A few dressed operators in place of all of T1 and T2: 9 electrons in 8 orbitals of the phenoxy radical with its O–C2 bond stretched to 2.15 Å

The phenoxy radical (C₆H₅O, SMILES [O]c1ccccc1, with its heavy atoms numbered from the left), with its O–C2 bond stretched from 1.24 to 2.15 Å. It lies in the yz plane. Bond lengths in Å: C2–C3, C2–C7 1.45; C4–C5, C5–C6 1.40; C6–C7 1.37. We keep 9 electrons in 8 delocalized ROHF/6-31G orbitals of the doublet, named by their main parts, and freeze the other 40. Filled in the mean field: 1 = py(O), 2 = σ(O–C2), 3 = πx(C5–C6–C7) + πx(C3–C2–C7), 4 = πx(C5–C6–C7) − πx(C3–C2–C7). Half filled: 5 = px(O). Empty: 6 = πx*(C2–C7–C6) − πx*(C4–C5–C6), 7 = σ*(O–C2), 8 = πx*(C2–C7–C6) + πx*(C4–C5–C6).

H = Σ h_pq E_pq + ½ Σ (pq|rs)(E_pq E_rs − δ_qr E_ps), where E_pq = a_p†a_q + b_p†b_q, and a and b annihilate up and down electrons. Our bounds are for this finite model, defined by these rounded integrals, with h_pq = h_qp, (pq|rs) = (qp|rs) = (rs|pq) and all others zero. Repulsion integrals under 8 were replaced by their mean field. All energies are in millihartree.
h11 = −3675, h22 = −3514, h33 = −2310, h44 = −2107, h55 = −3713, h66 = −1839, h77 = −3046, h88 = −1582, h27 = −403, h34 = 227, h35 = −49, h36 = −45, h45 = 92, h46 = 251, h48 = −17, h56 = 61, h58 = −2, h68 = −235
(11|11) = 782, (11|22) = 546, (11|33) = 164, (11|44) = 159, (11|55) = 717, (11|66) = 156, (11|77) = 438, (11|88) = 129, (22|22) = 556, (22|33) = 221, (22|44) = 215, (22|55) = 553, (22|66) = 213, (22|77) = 503, (22|88) = 163, (33|33) = 382, (33|44) = 293, (33|55) = 165, (33|66) = 314, (33|77) = 276, (33|88) = 353, (44|44) = 319, (44|55) = 160, (44|66) = 296, (44|77) = 269, (44|88) = 307, (55|55) = 810, (55|66) = 157, (55|77) = 443, (55|88) = 129, (66|66) = 345, (66|77) = 270, (66|88) = 319, (77|77) = 555, (77|88) = 196, (88|88) = 432
(12|12) = 28, (15|15) = 40, (17|17) = 16, (25|25) = 28, (27|27) = 180, (34|34) = 68, (36|36) = 59, (38|38) = 63, (46|46) = 61, (47|47) = 8, (48|48) = 53, (57|57) = 16, (67|67) = 8, (68|68) = 82
(11|27) = 199, (11|34) = −35, (11|35) = 13, (11|36) = 11, (11|45) = −20, (11|46) = −33, (11|56) = −19, (11|68) = 24, (22|27) = 83, (22|34) = −60, (22|35) = 8, (22|36) = 25, (22|45) = −14, (22|46) = −59, (22|48) = −12, (22|56) = −12, (22|68) = 39, (33|27) = −63, (33|35) = −8, (33|36) = −41, (33|38) = −13, (33|46) = −26, (33|48) = 33, (33|68) = 65, (44|27) = −63, (44|36) = 26, (44|38) = 20, (44|68) = −8, (55|27) = 205, (55|34) = −36, (55|35) = 15, (55|36) = 11, (55|45) = −23, (55|46) = −34, (55|56) = −22, (55|68) = 24, (66|27) = −64, (66|34) = −10, (66|38) = −26, (66|48) = −22, (77|27) = −28, (77|34) = −84, (77|36) = 41, (77|46) = −86, (77|48) = −18, (77|56) = −9, (77|68) = 53, (88|27) = −38, (88|34) = 69, (88|36) = −31, (88|38) = 23, (88|46) = 39, (88|48) = 39
(12|17) = 20, (25|57) = 20, (27|34) = 28, (27|36) = −18, (27|45) = −9, (27|46) = 30, (27|68) = −17, (34|36) = −21, (34|38) = 25, (34|46) = 49, (34|48) = 28, (34|68) = −26, (36|38) = 30, (36|46) = −8, (36|48) = −22, (36|68) = −37, (38|48) = 31, (38|68) = −22, (46|68) = −48, (47|67) = −8, (48|68) = 29

Can we bound the energy E of the lowest doublet to within 3 with a few well-chosen sums of cubic operators? The variational 2-RDM (two-electron reduced density matrix) lower bound, or bootstrap, is a semidefinite program. Its unknowns are the one- and two-body moments (expectation values), and it minimizes ⟨H⟩ under conditions that the true state meets. The moments that it finds, the minimizer, need not be those of any state. They can be taken real, and averaged over spin rotations and the changes of orbitals' signs that leave H unchanged. For an open shell, averaging over rotations makes the program smaller but the bound weaker. We start with the sum rules ⟨N⟩ = 9, ⟨E_pq N⟩ = 9⟨E_pq⟩ and ⟨S²⟩ = ¾, and with ⟨O†O⟩ ≥ 0 for every O that removes two electrons (the P condition), adds two (Q) or moves one (G). The three-index conditions T1 and T2 are large, so we impose them only on a few chosen operators, such as eigenvectors of their matrices at the current minimizer. Each can give a separate inequality, or a row of a small matrix, which covers their combinations too. At each step we try further conditions, shortlist them by their results, and from that list keep the cheapest that meets the target, or else the cheapest that gains at least nine tenths as much as the best.

For orbital 1, say, α1 = a1†a1, β1 = b1†b1, α1′ = 1 − α1, n1 = E11, m1 = 2 − n1, q1 = n1 − 1, S1 is its spin, and z1, s1 and d1 project on zero, single and double occupation. A configuration lists the number of electrons in each orbital. The upper bound comes from a truncated configuration-interaction (CI) trial state, here multireference CISD (up to two electrons moved from 22221000 or 20221020), at −15638.65. Its main configurations, with their weights rounded down, are 22221000 89.3%, 20221020 5.3%, 21221010 1.9%, 22201200 0.60%, 22021200 0.35%, 22021002 0.34%. We build several such states with the help of full CI, which is affordable here, and pick one with a small error. Full CI also guides the search, by showing how much is left to gain. Numbers are computed in floating point unless they are called proved. Proved bounds are rounded outwards. Unproved energies and gains can be off by 1 in their last digit, as we round them so that they add up. Working uses the printed numbers, an expectation value given without working uses the unrounded moments, and a 0 may be a small number rounded.

Step 1. P, Q and G give −15652.78, which leaves a gap of 14.13. We show a few of the moments, rounded, in units of 10⁻³. We mostly pick ones that differ a lot from the trial state's, or that a test below depends on.
moment | meaning | trial state | minimizer
m4 | holes in orbital 4 | 30 | 58
q5 | excess electrons in px(O) | 1 | 24
s5 | px(O) singly occupied | 999 | 975
z2 | σ(O–C2) empty | 55 | 68
m4n7 | holes in orbital 4 times electrons in σ*(O–C2) | 7 | 58
E72² | a pair from σ(O–C2) to σ*(O–C2) | −451 | −490
E52E75 | electrons from σ(O–C2) to px(O) and from px(O) to σ*(O–C2) | −132 | −195
Against the trial state, the minimizer changes the terms of H that move no electrons by +21.3. Among the others, it saves most on moving a pair from σ(O–C2) to σ*(O–C2) (−7.1), then an electron from σ(O–C2) to σ*(O–C2) (−6.2), then an electron from orbital 3 to orbital 4 (−2.8).

Erdahl's T1 condition is ⟨O†O + OO†⟩ ≥ 0 for any sum O of products of three annihilators. The three-body terms cancel. T2 is like T1, but for products of a creator followed by two annihilators.
We count one eigenvector for each spin multiplet, and mark the quartets with a star. T1's lowest eigenvalues are −24, −15, −13, −13, −11, −10*, −9.7, −8.9, −8.0. T2's lowest eigenvalues are −35, −33, −30, −26, −26, −21, −19, −19, −18. The lowest eigenvector of T2 begins 0.53 a2†a5b2 − 0.48 a7†b7a5 − 0.28 a2†b5a2 + 0.25 b2†b5b2 + 0.24 a7†a7b5. These terms carry 71% of its weight, and on their own give ⟨O†O + OO†⟩ = 9, so the small terms are what makes it negative.

To find the numbered tests, we scan thousands of simple three-index inequalities at the minimizer, and pick a few that it breaks, favouring short ones with a large estimated gain.

(1) This tests the amplitude for moving an electron from σ(O–C2) to σ*(O–C2) with the T2 operators u = b2†a2b5, v = b2†a5b7 and w = a7†a2a5, writing (u,v) for ⟨u†v + vu†⟩.
(u,u) = ⟨α2β2′β5 + α2′β2β5′⟩ = ⟨½ m2 − z2 − ⅔ S2·S5⟩ = ½(156) − 68 − ⅔(6) = 6
(v,v) = ⟨β2′α5β7 + β2α5′β7′⟩ = ⟨½ − ¼ m2 − ½ q5 − ¼ n7 + ¼ m2q5 + ¼ m2n7 + ¼ q5n7 + ⅓ S2·S5 − ⅓ S2·S7 − ⅓ S5·S7⟩ = 500 − ¼(156) − ½(24) − ¼(163) + ¼(34) + ¼(302) + ¼(35) + ⅓(6) − ⅓(−7) − ⅓(−13) ≈ 510
(w,w) = ⟨α2α5α7′ + α2′α5′α7⟩ = ⟨½ − ¼ m2 + ½ q5 − ¼ n7 − ¼ m2q5 + ¼ m2n7 − ¼ q5n7 + ⅓ S2·S5 − ⅓ S2·S7 − ⅓ S5·S7⟩ = 500 − ¼(156) + ½(24) − ¼(163) − ¼(34) + ¼(302) − ¼(35) + ⅓(6) − ⅓(−7) − ⅓(−13) ≈ 499
(u,v) = ⟨a5†b7†b5a2⟩ = ⟨⅙ E72 + ⅙ E72q5 + ⅓ E52E75⟩ = ⅙(−77) + ⅙(−6) + ⅓(−195) ≈ −79
(u,w) = ⟨a7†b5†b2a5⟩ = ⟨⅙ E72 + ⅙ E72q5 + ⅓ E52E75⟩ = ⅙(−77) + ⅙(−6) + ⅓(−195) ≈ −79
(v,w) = ⟨−a7†b7†b2a2⟩ = ⟨−½ E72²⟩ = −½(−490) = 245
For O = 10u + v + w, (O,O) = 100(6) + 510 + 499 + 20(−79) + 20(−79) + 2(245) = −1061, which is impossible. The trial state gives 264. Mixing in 1061/1325 ≈ 80% of the trial state would repair it, so alone it can close at most that much of the gap.

T2′ extends T2 by letting each of its two squares add its own single annihilators, on any of the same orbitals, to O. Three sets in braces give the orbitals for each of O's three factors. Eigenvectors halfway to the trial state are taken at the mean of its moments and the minimizer's.
A condition's cost is its number of Lagrange multipliers: one for an equation or inequality, and r(r + 1)/2 for each spin block with r rows, which makes 6304 for P, Q and G. Its gain is the rise in the bound when we add it and solve again.
To search for good orbitals for a type of condition, we estimate the gains of many choices, solve with up to three of the most promising, and list the best. Other candidates may just take the orbitals of a numbered test. In all we solve with 12 conditions, and list 11.
condition | cost | gain
(1) alone | 1 | 0.48
7 lowest T1 eigenvectors as separate inequalities | 7 | 1.30
7 lowest T2 eigenvectors as separate inequalities | 7 | 1.55
14 lowest T1 eigenvectors as separate inequalities | 14 | 1.67
7 lowest T1 eigenvectors as one matrix | 22 | 1.40
7 lowest T1 eigenvectors halfway to the trial state as one matrix | 22 | 1.53
7 lowest T2 eigenvectors as one matrix | 28 | 2.02
7 lowest T2 eigenvectors halfway to the trial state as one matrix | 28 | 2.19
14 lowest T2 eigenvectors as one matrix | 81 | 2.32
T1 on {2,7}{2,7}{3,4,5} | 84 | 1.08
T2′ on the commutators [H, a_p] | 300 | 0.00
We keep the 7 lowest T2 eigenvectors halfway to the trial state as one matrix, and the gap falls to 11.94.

Step 2. The unit is now 10⁻⁴.
moment | meaning | trial state | minimizer
q5 | excess electrons in px(O) | 9 | 630
s5 | px(O) singly occupied | 9991 | 9364
m2m4 | holes in σ(O–C2) times holes in orbital 4 | 71 | 609
m2n7 | holes in σ(O–C2) times electrons in σ*(O–C2) | 2448 | 2911
E72 | an electron from σ(O–C2) to σ*(O–C2) | −771 | −794

T1's lowest eigenvalues are −167, −119, −104, −95, −89, −87, −76, −71, −69. T2's lowest eigenvalues are −252, −235, −220, −214, −187, −178, −172, −165, −163*. The lowest eigenvector of T2 begins 0.49 a2†a5b2 + 0.34 a4†a7b2 + 0.27 b4†b7b2 + 0.26 b2†b5b2 − 0.25 b6†b7b2. These terms carry 56% of its weight, and on their own give ⟨O†O + OO†⟩ = 613.

(2) This tests the amplitude for moving an electron from orbital 4 to orbital 6 with the T2 operators u = E47a2, v = E67a2 and w = E57a2.
(u,u) = ⟨m2 − ½ m2m4 − ½ m2n7 + ½ m4n7 − 2 S4·S7⟩ = 4
(v,v) = ⟨n7 + ½ m2n6 − ½ m2n7 − ½ n6n7 − 2 S6·S7⟩ = 168
(w,w) = ⟨½ m2 + ½ n7 + ½ m2q5 − ½ m2n7 − ½ q5n7 − 2 S5·S7⟩ = 617
(u,v) = ⟨½ E64m2 + E74E67⟩ = 214
(u,w) = ⟨½ E54m2 + E74E57⟩ = 290
(v,w) = ⟨½ E65m2 + E75E67⟩ = −3
For O = 4u − 2v − w, (O,O) = 16(4) + 4(168) + 617 − 16(214) − 8(290) + 4(−3) = −4403, which is impossible. The trial state gives 2481.

We solve with 11 conditions, and list 10.
condition | cost | gain
lowest T2 eigenvector | 1 | 0.46
(2) with any coefficients | 6 | 0.21
7 lowest T1 eigenvectors as separate inequalities | 7 | 0.54
7 lowest T2 eigenvectors as separate inequalities | 7 | 0.85
7 lowest T1 eigenvectors halfway to the trial state as one matrix | 22 | 1.09
7 lowest T1 eigenvectors as one matrix | 28 | 0.80
7 lowest T2 eigenvectors as one matrix | 28 | 0.88
T2 on {2,7}†{5}{2,7} | 46 | 0.90
14 lowest T1 eigenvectors as one matrix | 92 | 1.57
7 lowest T2 eigenvectors in one matrix with those kept | 105 | 1.22
We keep the 14 lowest T1 eigenvectors as one matrix, and the gap falls to 10.37.

Step 3.
moment | meaning | trial state | minimizer
q5 | excess electrons in px(O) | 9 | 780
s5 | px(O) singly occupied | 9991 | 9217
z2 | σ(O–C2) empty | 554 | 631
E72 | an electron from σ(O–C2) to σ*(O–C2) | −771 | −769
E52E75 | electrons from σ(O–C2) to px(O) and from px(O) to σ*(O–C2) | −1315 | −1806

T1's lowest eigenvalues are −80, −66, −56*, −55, −53, −49, −46, −45, −41. T2's lowest eigenvalues are −159, −131, −130, −121, −110, −108*, −103*, −98, −96. The lowest eigenvector of T2 begins 0.44 a7†a7b2 + 0.41 b7†b7b2 − 0.30 a5†a5b2 + 0.27 a2†b7a7 − 0.26 b5†b5b2. These terms carry 59% of its weight, and on their own give ⟨O†O + OO†⟩ = 585.

(3) This tests the amplitude for moving an electron from σ(O–C2) to σ*(O–C2) with the T2 operators u = b2†a2a7 and v = b5†a2a5.
(u,u) = ⟨α2β2′α7 + α2′β2α7′⟩ = ⟨½ m2 − z2 + ⅔ S2·S7⟩ = ½(1472) − 631 + ⅔(−73) ≈ 56
(v,v) = ⟨α2α5β5′ + α2′α5′β5⟩ = ⟨½ s5 + ⅔ S2·S5⟩ = ½(9217) + ⅔(−16) ≈ 4598
(u,v) = ⟨−a7†b5†b2a5⟩ = ⟨−⅙ E72 − ⅙ E72q5 − ⅓ E52E75⟩ = −⅙(−769) − ⅙(−93) − ⅓(−1806) ≈ 746
For O = 6u − v, (O,O) = 36(56) + 4598 − 12(746) = −2338, which is impossible. The trial state gives 1546. So alone it can close at most 2338/3884 ≈ 60% of the gap.

We solve with 12 conditions, and list 11.
condition | cost | gain
(3) alone | 1 | 0.27
7 lowest T1 eigenvectors as separate inequalities | 7 | 0.33
7 lowest T2 eigenvectors as separate inequalities | 7 | 0.73
7 lowest T2 eigenvectors as one matrix | 18 | 0.79
7 lowest T1 eigenvectors as one matrix | 22 | 0.35
7 lowest T1 eigenvectors halfway to the trial state as one matrix | 22 | 0.73
7 lowest T2 eigenvectors halfway to the trial state as one matrix | 22 | 0.83
7 lowest T2 eigenvectors in one matrix with those kept | 81 | 1.04
T1 on {6,8}{3,4,6}{3,4,8} | 181 | 1.25
7 lowest T1 eigenvectors in one matrix with those kept | 193 | 0.56
T2′ on the commutators [H, a_p] | 300 | 0.00
We keep T1 on {6,8}{3,4,6}{3,4,8}, and the gap falls to 9.12.

Step 4.
moment | meaning | trial state | minimizer
q5 | excess electrons in px(O) | 9 | 846
s5 | px(O) singly occupied | 9991 | 9149
m2n7 | holes in σ(O–C2) times electrons in σ*(O–C2) | 2448 | 2798
q5n7 | excess electrons in px(O) times electrons in σ*(O–C2) | 5 | 666
E72 | an electron from σ(O–C2) to σ*(O–C2) | −771 | −769
Against the trial state, the minimizer changes the terms of H that move no electrons by +17.0. Among the others, it saves most on moving an electron from σ(O–C2) to σ*(O–C2) (−7.5), then a pair from σ(O–C2) to σ*(O–C2) (−2.9).

T1's lowest eigenvalues are −85*, −81, −75, −64, −61, −55, −47, −45, −44. T2's lowest eigenvalues are −152, −136, −133, −124, −116, −112, −106, −103*, −101. The lowest eigenvector of T2 begins 0.50 a7†a7b2 + 0.43 b7†b7b2 − 0.31 a5†a5b2 − 0.28 b5†b5b2 + 0.25 a2†b7a7. These terms carry 67% of its weight, and on their own give ⟨O†O + OO†⟩ = 618.

(4) This tests the amplitude for moving an electron from σ(O–C2) to σ*(O–C2) with the T2 operators u = a5†a2a7, v = b5†a2b2 and w = b5†a7b7.
(u,u) = ⟨α2α5′α7 + α2′α5α7′⟩ = ⟨¼ m2 + ¼ n7 + ¼ m2q5 − ¼ m2n7 − ¼ q5n7 − ⅓ S2·S5 + ⅓ S2·S7 − ⅓ S5·S7⟩ = 87
(v,v) = ⟨α2β2β5′ + α2′β2′β5⟩ = ⟨½ − ½ m2 − ½ q5 + z2 + ½ m2q5⟩ = 4730
(w,w) = ⟨β5′α7β7 + β5α7′β7′⟩ = ⟨½ + ½ q5 − ½ n7 + d7 − ½ q5n7⟩ = 4931
(u,v) = ⟨a7†b5†b2a5⟩ = ⟨⅙ E72 + ⅙ E72q5 + ⅓ E52E75⟩ = −722
(u,w) = ⟨−a5†b7†b5a2⟩ = ⟨−⅙ E72 − ⅙ E72q5 − ⅓ E52E75⟩ = 722
(v,w) = ⟨a7†b7†b2a2⟩ = ⟨½ E72²⟩ = −2334
For O = 9u + v − w, (O,O) = 81(87) + 4730 + 4931 + 18(−722) − 18(722) − 2(−2334) = −4616, which is impossible. The trial state gives 1455.

We solve with 11 conditions, and list 10.
condition | cost | gain
(4) with any coefficients | 6 | 0.34
7 lowest T1 eigenvectors as separate inequalities | 7 | 0.42
7 lowest T2 eigenvectors as separate inequalities | 7 | 0.68
T2 on {5}†{2,7}{2,7} | 11 | 0.42
14 lowest T1 eigenvectors as separate inequalities | 14 | 0.48
14 lowest T2 eigenvectors as separate inequalities | 14 | 0.77
7 lowest T1 eigenvectors as one matrix | 22 | 0.43
7 lowest T2 eigenvectors as one matrix | 28 | 0.74
7 lowest T2 eigenvectors in one matrix with those kept | 105 | 1.08
7 lowest T1 eigenvectors in one matrix with those kept | 193 | 0.65
We keep the 7 lowest T2 eigenvectors in one matrix with those kept, and the gap falls to 8.04.

Step 5.
moment | meaning | trial state | minimizer
q5 | excess electrons in px(O) | 9 | 1217
s5 | px(O) singly occupied | 9991 | 8780
m1n8 | holes in py(O) times electrons in orbital 8 | 0 | 269
S1·S8 | spin correlation of py(O) and orbital 8 | 0 | 65
E72 | an electron from σ(O–C2) to σ*(O–C2) | −771 | −812

T1's lowest eigenvalues are −100, −66*, −65, −51, −50, −50, −44, −36, −33. T2's lowest eigenvalues are −122, −93, −91, −83, −81, −77, −75, −72, −70*. The lowest eigenvector of T2 begins 0.50 b5†b7b2 + 0.30 a2†a5b2 + 0.29 b3†b7b2 + 0.28 a5†a7b2 + 0.23 a5†b7a2. These terms carry 56% of its weight, and on their own give ⟨O†O + OO†⟩ = 73.

(5) This tests the amplitude for moving an electron from orbital 3 to orbital 4 with the T1 operators u = a1a3b8, v = a1a4b8 and w = b1a3a8.
(u,u) = ⟨α1α3β8 + α1′α3′β8′⟩ = ⟨½ n8 + ¼ m1m3 − ¼ m1n8 − ¼ m3n8 + ⅓ S1·S3 − ⅓ S1·S8 − ⅓ S3·S8⟩ = 7
(v,v) = ⟨α1α4β8 + α1′α4′β8′⟩ = ⟨½ n8 + ¼ m1m4 − ¼ m1n8 − ¼ m4n8 + ⅓ S1·S4 − ⅓ S1·S8 − ⅓ S4·S8⟩ = 67
(w,w) = ⟨β1α3α8 + β1′α3′α8′⟩ = ⟨½ n8 + ¼ m1m3 − ¼ m1n8 − ¼ m3n8 − ⅓ S1·S3 − ⅓ S1·S8 + ⅓ S3·S8⟩ = 5
(u,v) = ⟨−a4†a3α1′ + a4†a3β8⟩ = ⟨−⅙ E43m1 + ⅓ E43n8 − ⅙ E41E13 + ⅙ E83E48⟩ = −78
(u,w) = ⟨−a1†b8†b1a8⟩ = ⟨⅔ S1·S8⟩ = 44
(v,w) = 0
For O = 3u + 2v − 2w, (O,O) = 9(7) + 4(67) + 4(5) + 12(−78) − 12(44) − 8(0) = −1113, which is impossible. The trial state gives 407.

We solve with 11 conditions, and list 10.
condition | cost | gain
(5) with any coefficients | 6 | 0.03
7 lowest T1 eigenvectors as separate inequalities | 7 | 0.37
7 lowest T2 eigenvectors as separate inequalities | 7 | 0.52
7 lowest T1 eigenvectors as one matrix | 22 | 0.40
7 lowest T1 eigenvectors halfway to the trial state as one matrix | 22 | 0.50
7 lowest T2 eigenvectors as one matrix | 28 | 0.54
T2 on {5,8}†{2,7}{2,7} | 39 | 0.10
14 lowest T2 eigenvectors as one matrix | 81 | 0.71
7 lowest T1 eigenvectors in one matrix with those kept | 193 | 0.52
7 lowest T2 eigenvectors in one matrix with those kept | 231 | 0.82
We keep the 7 lowest T2 eigenvectors in one matrix with those kept, and the gap falls to 7.22.

Step 6.
moment | meaning | trial state | minimizer
q5 | excess electrons in px(O) | 9 | 1121
s5 | px(O) singly occupied | 9991 | 8877
m2n7 | holes in σ(O–C2) times electrons in σ*(O–C2) | 2448 | 2717
q5n7 | excess electrons in px(O) times electrons in σ*(O–C2) | 5 | 446
E72 | an electron from σ(O–C2) to σ*(O–C2) | −771 | −825

T1's lowest eigenvalues are −64, −60, −55, −53*, −46, −42, −36, −30, −28. T2's lowest eigenvalues are −97, −93, −85*, −84, −79, −73*, −71, −70, −66. The lowest eigenvector of T2 begins 0.34 b5†b7b2 + 0.32 a5†b7a2 + 0.27 b6†b7b2 + 0.24 a4†b7a2 − 0.20 a2†a5b2. These terms carry 39% of its weight, and on their own give ⟨O†O + OO†⟩ = 25.

(6) This tests a diagonal element of T2 on σ(O–C2), px(O) and σ*(O–C2), with u = b5†a2a7.
(u,u) = ⟨α2β5′α7 + α2′β5α7′⟩ = ⟨¼ m2 + ¼ n7 + ¼ m2q5 − ¼ m2n7 − ¼ q5n7 + ⅓ S2·S5 + ⅓ S2·S7 + ⅓ S5·S7⟩ = ¼(1476) + ¼(1604) + ¼(381) − ¼(2717) − ¼(446) + ⅓(−28) + ⅓(−84) + ⅓(−258) ≈ −49, which is impossible. The trial state gives 1.

We solve with 11 conditions, and list 10.
condition | cost | gain
T2 on {5}†{2}{7} | 4 | 0.07
7 lowest T1 eigenvectors as separate inequalities | 7 | 0.27
7 lowest T2 eigenvectors as separate inequalities | 7 | 0.32
7 lowest T2 eigenvectors as one matrix | 18 | 0.36
7 lowest T1 eigenvectors as one matrix | 22 | 0.29
7 lowest T1 eigenvectors halfway to the trial state as one matrix | 22 | 0.34
14 lowest T2 eigenvectors as one matrix | 65 | 0.53
T1 on {1}{6,8}{3,4,8} | 81 | 0.13
7 lowest T1 eigenvectors in one matrix with those kept | 193 | 0.38
7 lowest T2 eigenvectors in one matrix with those kept | 354 | 0.76
We keep the 7 lowest T2 eigenvectors in one matrix with those kept, and the gap falls to 6.46.

We stop here, at our limit of six steps.

These six additions cost 991, and fall short of the target. Leaving out each addition in turn would lose 0.00, 0.07, 1.57, 0.00, 0.00 and 0.76. For comparison, P, Q and G would leave 7.57 with all of T1 at a cost of 15792, or 2.05 with all of T2′ at a cost of 164856.

For the member of the multiplet with Sz = S, which S₊ annihilates, instead of the average over rotations, P, Q and G alone would cost 18200 and leave an energy gap of 9.63.

For the conditions that we kept, the Lagrange multipliers write H as a constant plus terms with nonnegative expectation values (a sum-of-squares certificate, too long to print). Rounding them and the trial state, checking in exact arithmetic and rounding the result outwards proves −15645.11 ≤ E ≤ −15638.64.
Evaluating the certificate in the trial state shows where the remaining gap is, rounded so as to add up: 0.79 in P, 0.31 in Q, 3.25 in G, 0.14 in step 2's addition, 0.23 in T1 on {6,8}{3,4,6}{3,4,8}, 0.02 in step 5's addition and 1.72 in step 6's addition. The other conditions have under 0.01 each. Full CI gives −15640.06, so 1.41 of the gap is the trial state's own error.